Lowest level of a polyomino of 19 squares with hard, attractive and free walls

· A · · · · ·
· B C D E · ·
· F G H I · ·
· J K L M N O
P Q R · · · ·
· · S · · · ·

In the union of these 19 unit squares, a particle has the energy ∫|∇ψ|² + ∮αψ², so that ∂ψ/∂n + αψ = 0 on the boundary. Here α = 0 (free, or Neumann) along the bottom of S; α = −1 along the left of P, the bottom of PQ and the top of P; and α = ∞ (hard, ψ = 0) on every other wall. Bound the lowest eigenvalue λ, in the continuum, and decide its sign. Also bound s = ∫ψ² over the walls with α = −1, for the normalized ground state.

Bounds are rounded outwards (lower ones down, upper ones up). Gaps and the bounds on s come from the printed numbers.

Along a straight run of squares, the energy per unit probability is at least the lowest level of an interval with the same length and end coefficients.

direction | runs | length | α at the ends | level ≥
along x | A, S | 1 | ∞, ∞ | 9.86
along x | BCDE, FGHI | 4 | ∞, ∞ | 0.61
along x | JKLMNO | 6 | ∞, ∞ | 0.27
along x | PQR | 3 | −1, ∞ | −0.99
along y | ABFJQ | 5 | −1, ∞ | −1.00
along y | CGKRS | 5 | 0, ∞ | 0.09
along y | DHL, EIM | 3 | ∞, ∞ | 1.09
along y | N, O | 1 | ∞, ∞ | 9.86
along y | P | 1 | −1, −1 | −2.39

No square's two runs are cheaper than P's, so slicing gives λ ≥ −3.38.

From above, try a piecewise bilinear ψ with these corner values:

 ·  0  0  ·  ·  ·  ·  ·
 ·  0  0  0  0  0  ·  ·
 ·  0  0  0  0  0  ·  ·
 ·  0  0  0  0  0  0  0
19  0  0  0  0  0  0  0
18  7  0  0  ·  ·  ·  ·
 ·  ·  0  0  ·  ·  ·  ·

Summed over A to S, ∫|∇ψ|² = (0 + 0 + 0 + 0 + 0 + 0 + 0 + 0 + 0 + 0 + 0 + 0 + 0 + 0 + 0 + 1468 + 196 + 0 + 0)/6 = 832/3 and ∫ψ² = (0 + 0 + 0 + 0 + 0 + 0 + 0 + 0 + 0 + 0 + 0 + 0 + 0 + 0 + 0 + 5074 + 196 + 0 + 0)/36 = 2635/18. The integral of ψ² is 1936/3 where α = −1. So λ ≤ −6624/2635 ≤ −2.513.

Hersch's method gives each shared edge its own number p, and adds p∫ψ² over that edge to the energy on one side and −p∫ψ² on the other, which changes nothing in total. Each square then separates into intervals with these Robin coefficients at their ends (α at walls), and λ is at least the lowest square's level. The table gives each interval's two coefficients and its ground state, with rounded constants and coordinates measured within the square, and adds up the exact levels, each rounded down.

square | x ends: ground state | y ends: ground state | level ≥
A | (∞, ∞): sin(πx) | (−3.6, ∞): sinh(3.59(1−y)) | 9.86 − 12.93 = −3.07
B | (∞, −0.3): sin(1.35x) | (−2.2, 3.6): sinh(2.19(1−y) + 0.70) | 1.82 − 4.79 = −2.97
C | (0.3, 0.5): cos(0.861x − 0.34) | (−2, ∞): sinh(1.92(1−y)) | 0.74 − 3.67 = −2.93
D | (−0.5, 1.5): sin(0.432(1−x) + 0.28) | (−1.9, ∞): sinh(1.80(1−y)) | 0.18 − 3.24 = −3.06
E | (−1.5, ∞): sinh(1.29(1−x)) | (−1.4, ∞): sinh(1.14(1−y)) | −1.66 − 1.31 = −2.97
F | (∞, −0.4): sin(1.26x) | (−2.1, 2.2): sinh(2.10(1−y) + 1.9) | 1.59 − 4.41 = −2.82
G | (0.4, 1.4): cos(1.19x − 0.32) | (−2.1, 2): cosh(2.10(1−y) + 1.8) | 1.41 − 4.42 = −3.01
H | (−1.4, 2.2): sinh(1.36(1−x) + 0.72) | (−1.2, 1.9): sinh(1.14(1−y) + 0.69) | −1.85 − 1.31 = −3.16
I | (−2.2, ∞): sinh(2.14(1−x)) | (0.4, 1.4): cos(1.19y − 0.32) | −4.58 + 1.41 = −3.17
J | (∞, 1.6): sin(2.20x) | (−2.8, 2.1): cosh(2.80(1−y) + 0.97) | 4.83 − 7.86 = −3.03
K | (−1.6, 2.7): sinh(1.56(1−x) + 0.66) | (−1, 2.1): sinh(0.861(1−y) + 0.44) | −2.45 − 0.75 = −3.20
L | (−2.7, 2.2): cosh(2.70(1−x) + 1.1) | (∞, 1.2): sin(2.09y) | −7.31 + 4.37 = −2.94
M | (−2.2, 3.6): sinh(2.19(1−x) + 0.70) | (∞, −0.4): sin(1.26y) | −4.79 + 1.59 = −3.20
N | (−3.6, 3.6): exp(−3.6x) | (∞, ∞): sin(πy) | −12.96 + 9.86 = −3.10
O | (−3.6, ∞): sinh(3.59(1−x)) | (∞, ∞): sin(πy) | −12.93 + 9.86 = −3.07
P | (−1, 1.6): sinh(0.917(1−x) + 0.65) | (−1, −1): cosh(1.54y − 0.77) | −0.85 − 2.39 = −3.24
Q | (−1.6, 2.4): sinh(1.57(1−x) + 0.78) | (−1, 2.8): sinh(0.797(1−y) + 0.29) | −2.47 − 0.64 = −3.11
R | (−2.4, ∞): sinh(2.36(1−x)) | (3.6, 1): sin(1.67y + 0.44) | −5.56 + 2.80 = −2.76
S | (∞, ∞): sin(πx) | (0, −3.6): cosh(3.61y) | 9.86 − 13.00 = −3.14

Hence λ ≥ −3.24, set by P. Subdividing tightens this. Each row below uses the optimal p on its grid for the lower bound, and Rayleigh–Ritz with piecewise biquadratic functions for the upper one. The best trial state's kinetic energy is 2.12. Graded parts grow as 1:3:5:… from both ends.

parts per side | numbers p | functions | lower | upper | gap/kinetic energy | time
1 | 25 | 59 | −3.22 | −2.97 | 12% | 10 ms
2 equal | 126 | 271 | −3.18 | −3.01 | 8.0% | 30 ms
4 graded | 556 | 1151 | −3.125 | −3.051 | 3.5% | 90 ms
8 graded | 2328 | 4735 | −3.099 | −3.066 | 1.6% | 0.3 s
16 graded | 9520 | 19199 | −3.086 | −3.071 | 0.71% | 1.5 s

The attraction pulls λ below zero, which the bilinear trial state is the first to prove.

If α = −1 is changed to β, the old ground state shows that the new level is at most −3.071 + (β + 1)s.

β | lower | upper | hence
−1.5 | −6.016 | −6.003 | s ≤ 5.89
−1.1 | −3.620 | −3.602 | s ≤ 5.49
−0.9 | −2.586 | −2.563 | s ≥ 4.85
−0.5 | −0.815 | −0.785 | s ≥ 4.51

The best biquadratic trial state has s = 5.19, with 46.6% along the left of P, 29.5% along the bottom of PQ and 23.9% along the top of P.